One electron on the bare nuclei of furan

The 9 nuclei of C₄H₄O are fixed by this idealized Z-matrix, in bohr and degrees:
C1
C2 C1 2.68
C3 C2 2.6 C1 106.1
O4 C3 2.57 C2 110.4 C1 0
C5 O4 2.57 C3 106.8 C2 0
H6 C1 2.04 C2 127.7 C3 180
H7 C2 2.04 C1 127.7 C5 180
H8 C3 2.04 C2 134 C1 180
H9 C5 2.04 C1 134 C2 180
One nonrelativistic electron in ℝ³ has H = −½Δ − Σ Zᵢ/rᵢ in atomic units. We enclose the deepest levels of this ion, C₄H₄O³⁵⁺.

Bounds are rounded outwards (lower ones down, upper ones up). Percentages come from the printed numbers.

Near a nucleus Z, the other 8 attract by Φ + U₁ + U₂ + …, where the multipole Uₗ has the angular mean square (Mₗrˡ)²/(2l+1), so M₁ is the field. Its 1s level should be near e = −Z²/2 − Φ. Distances are shown rounded, but all sums use them unrounded.
C1: Φ = 6/2.68 + 6/4.22 + 8/4.24 + 6/2.59 + 1/2.04 + 1/4.25 + 1/6.25 + 1/4.27 ≈ 8.979, so e ≈ −26.979. The fields, 0.89 from C5, 0.84 from C2, 0.44 from O4, 0.34 from C3 and 4 more, combine to M₁ = 1.60; M₂ = 0.499 and M₃ = 0.228.
C2: Φ = 6/2.68 + 6/2.6 + 8/4.25 + 6/4.22 + 1/4.25 + 1/2.04 + 1/4.28 + 1/6.24 ≈ 8.973, so e ≈ −26.973. The fields, 0.89 from C3, 0.84 from C1, 0.44 from O4, 0.34 from C5 and 4 more, combine to M₁ = 1.59; M₂ = 0.497 and M₃ = 0.227.
C3: Φ = 6/4.22 + 6/2.6 + 8/2.57 + 6/4.13 + 1/6.21 + 1/4.15 + 1/2.04 + 1/6.01 ≈ 9.355, so e ≈ −27.355. The fields, 1.2 from O4, 0.89 from C2, 0.35 from C5, 0.34 from C1 and 4 more, combine to M₁ = 1.70; M₂ = 0.566 and M₃ = 0.286.
O4: Φ = 6/4.24 + 6/4.25 + 2×6/2.57 + 1/6.20 + 1/6.21 + 2×1/3.91 ≈ 8.331, so e ≈ −40.331. The fields, 0.91 from C3, 0.91 from C5, 0.33 from C1, 0.33 from C2 and 4 more, combine to M₁ = 1.78; M₂ = 0.462 and M₃ = 0.227.
C5: Φ = 6/2.59 + 6/4.22 + 6/4.13 + 8/2.57 + 1/4.14 + 1/6.20 + 1/6.01 + 1/2.04 ≈ 9.361, so e ≈ −27.361. The fields, 1.2 from O4, 0.89 from C1, 0.35 from C3, 0.34 from C2 and 4 more, combine to M₁ = 1.70; M₂ = 0.567 and M₃ = 0.287.

Cutting space into disjoint balls and their exterior, with Neumann conditions, lowers every level. For a nucleus alone in a ball of radius d, the slopes of hydrogen's regular s and p solutions at Zd give floors, in units of Z²: O (d = 0.7) has its first two levels above −0.503×64 and −0.181×64; C (d = 0.9) has its first two levels above −0.504×36 and −0.183×36; H (d = 0.6) has no level under −2.557. In O4's ball the others attract by at most Σ Z/(distance − 0.7) ≈ 6/3.54 + 6/3.55 + 2×6/1.87 + 1/5.50 + 1/5.51 + 2×1/3.21, which rounds up to 10.8. The exterior's potential is harmonic, so it is lowest on some ball's surface. For each ball, here are that attraction, the floors under its first two levels, and the floor under the potential on its surface.
ball | others | first | second | surface
C1, C2 | 12.8 | −31.0 | −19.4 | −19.5
C3, C5 | 13.6 | −31.8 | −20.2 | −20.3
O4 | 10.8 | −43.0 | −22.4 | −22.3
H8 (the worst H) | 10.9 | −13.5 | – | −12.6
So at most 5 levels lie under ρ = −22.4, set by O4's second level, and the ground energy is at least −43, against −648 for the united atom.

With that count, Temple's lower bound lies about σ²/(−22.4 − e) under the energy of a trial function with variance σ². A plain 1s has σ² ≈ M₁²/Z² + 9M₂²/2Z⁴ + 45M₃²/Z⁶. The factor 1 + Σ Uₗ(1/(lZ²) + r/((l+1)Z)), over l ≤ L, cancels those multipoles and gains about 9M₁²/4Z⁴ + 15M₂²/2Z⁶ + 525M₃²/8Z⁸.
C1: σ² ≈ 1.60²/36 + 0.499²/288 + 0.228²/1037 ≈ 0.072, and with every remainder bounded it is at most 0.073, costing 0.073/4.58 = 0.016. Polarizing gains 0.0044 + 4.0×10⁻⁵ + 2.0×10⁻⁶, and leaves σ² ≤ 0.0015, 0.00024, 0.00018 for L = 1, 2, 3.
C2: σ² ≈ 1.59²/36 + 0.497²/288 + 0.227²/1037 ≈ 0.071, and with every remainder bounded it is at most 0.072, costing 0.072/4.57 = 0.016. Polarizing gains 0.0044 + 4.0×10⁻⁵ + 2.0×10⁻⁶, and leaves σ² ≤ 0.0014, 0.00024, 0.00018 for L = 1, 2, 3.
C3: σ² ≈ 1.70²/36 + 0.566²/288 + 0.286²/1037 ≈ 0.081, and with every remainder bounded it is at most 0.082, costing 0.082/4.96 = 0.017. Polarizing gains 0.0050 + 5.1×10⁻⁵ + 3.2×10⁻⁶, and leaves σ² ≤ 0.0018, 0.00034, 0.00024 for L = 1, 2, 3.
O4: σ² ≈ 1.78²/64 + 0.462²/910 + 0.227²/5825 ≈ 0.050, and with every remainder bounded it is at most 0.050, costing 0.050/17.9 = 0.0028. Polarizing gains 0.0017 + 6.1×10⁻⁶ + 2.0×10⁻⁷, and leaves σ² ≤ 0.00030, 3.4×10⁻⁵, 2.3×10⁻⁵ for L = 1, 2, 3.
C5: σ² ≈ 1.70²/36 + 0.567²/288 + 0.287²/1037 ≈ 0.081, and with every remainder bounded it is at most 0.082, costing 0.082/4.96 = 0.017. Polarizing gains 0.0050 + 5.2×10⁻⁵ + 3.2×10⁻⁶, and leaves σ² ≤ 0.0018, 0.00034, 0.00024 for L = 1, 2, 3.

Lehmann's method treats the 5 functions together: if (H−λ)(H−ρ) is negative on the span of m of them, m levels lie between λ and ρ. Terms between sites are bounded by Cauchy–Schwarz. This and Ritz's upper bounds take 0.5 s of interval arithmetic. The table has each level's enclosure without polarization, its widths before rounding as L grows, and the best enclosure.
level | near | L=0 | widths at L=1, 2, 3 | best | width/Φ
1 | O4 | [−40.3334, −40.3306] | 2×10⁻⁵, 2×10⁻⁶, 1×10⁻⁶ | [−40.332362, −40.332359] | 4×10⁻⁵%
2 | C5 | [−27.378, −27.361] | 0.0004, 7×10⁻⁵, 5×10⁻⁵ | [−27.36632, −27.36626] | 0.0006%
3 | C3 | [−27.372, −27.355] | 0.0004, 7×10⁻⁵, 5×10⁻⁵ | [−27.36057, −27.36051] | 0.0006%
4 | C1 | [−26.996, −26.979] | 0.0004, 0.0002, 0.0002 | [−26.9838, −26.9836] | 0.002%
5 | C2 | [−26.989, −26.972] | 0.0004, 0.0002, 0.0002 | [−26.9772, −26.9770] | 0.002%

Only the rounding of the Z-matrix makes Φ differ within {C1, C2} and {C3, C5}, which symmetry would make equivalent. The C levels spread over at least 0.389, from C5 up to C2. To more digits C5's e is in [−27.3611916, −27.3611915], so level 2 lies between 0.00506 and 0.00513 below it. The balls' −43 was 6.6% too low.